IMS localization for one electron and a row of nuclei

(a) One electron has H = −∇² − Σ2Zᵢ/rᵢ in Rydberg units, with fixed charges Z = (1, 1, 3, 3) on a line at x = (0, 9/2, 21/2, 33/2). Enclose its lowest energy E₀, without the nuclei's repulsion.
(b) As in (a), with x = (0, 6, 14, 22).
(c) As in (a), with x = (0, 24, 56, 88).

Bounds are rounded outwards (lower ones down, upper ones up), and each ramp's cost is rounded up. Percentage gaps come from the rounded numbers as printed.

(a) Sharing the kinetic energy in proportion to the charges gives the united atom's energy. The united atom gives E₀ ≥ −(1 + 1 + 3 + 3)² = −64. To use the distances, write H = ΣJHJ − Σ|∇J|² for cut-offs J on overlapping slabs, with ΣJ² = 1. A cosine ramp of width w costs π²/(4w²) < 5/(2w²), and a slab pays for its narrower ramp. With the kinetic energy a slab's own nucleus gives at least −Z², and each other one at least −2Z over its distance from the slab.

With the ramps on [5/2, 4], [8, 19/2] and [25/2, 14], the slabs give
  around x = 0: −1 − 4 − 12/13 − 12/25 − 10/9 = −21979/2925 > −7.52
  around x = 9/2: −1 − 4/5 − 6 − 6/7 − 10/9 = −3077/315 > −9.77
  around x = 21/2: −9 − 1/4 − 4/7 − 12/5 − 10/9 = −16799/1260 > −13.34
  around x = 33/2: −9 − 4/25 − 1/4 − 3 − 10/9 = −12169/900 > −13.53
and E₀ is at least the least of these.

The 1s state of charge Z has ⟨1/r⟩ = 1/R − (1/R + Z)e^(−2ZR) about a point at distance R. The 1s state at x = 21/2 gives E₀ ≤ −9 − 4/21 + 130e^(−63)/21 − 1/3 + 19e^(−36)/3 − 1 + 19e^(−36) < −10.52.

So −13.53 ≤ E₀ ≤ −10.52, a gap of 29% of the upper bound's size.

(b) The united atom gives E₀ ≥ −(1 + 1 + 3 + 3)² = −64.

With the ramps on [4, 5], [11, 13] and [17, 19], the slabs give
  around x = 0: −1 − 2 − 2/3 − 6/17 − 5/2 = −665/102 > −6.52
  around x = 6: −1 − 1/2 − 6 − 2/3 − 5/2 = −32/3 > −10.67
  around x = 14: −9 − 2/11 − 2/5 − 2 − 5/8 = −5371/440 > −12.21
  around x = 22: −9 − 2/17 − 2/11 − 2 − 5/8 = −17839/1496 > −11.93
and E₀ is at least the least of these.

The 1s state at x = 14 gives E₀ ≤ −9 − 1/7 + 43e^(−84)/7 − 1/4 + 25e^(−48)/4 − 3/4 + 75e^(−48)/4 < −10.14.

So −12.21 ≤ E₀ ≤ −10.14, a gap of 20% of the upper bound's size.

(c) The united atom gives E₀ ≥ −(1 + 1 + 3 + 3)² = −64.

With the ramps on [6, 13], [49, 55] and [68, 74], the slabs give
  around x = 0: −1 − 2/11 − 6/43 − 2/25 − 5/98 > −1.46
  around x = 24: −1 − 1/3 − 6 − 2/11 − 5/72 = −6007/792 > −7.59
  around x = 56: −9 − 2/49 − 2/25 − 3/7 − 5/72 > −9.62
  around x = 88: −9 − 1/34 − 1/22 − 1/2 − 5/72 > −9.65
and E₀ is at least the least of these.

The 1s state at x = 56 gives E₀ ≤ −9 − 1/28 + 169e^(−336)/28 − 1/16 + 97e^(−192)/16 − 3/16 + 291e^(−192)/16 < −9.28.

So −9.65 ≤ E₀ ≤ −9.28, a gap of 4.0% of the upper bound's size.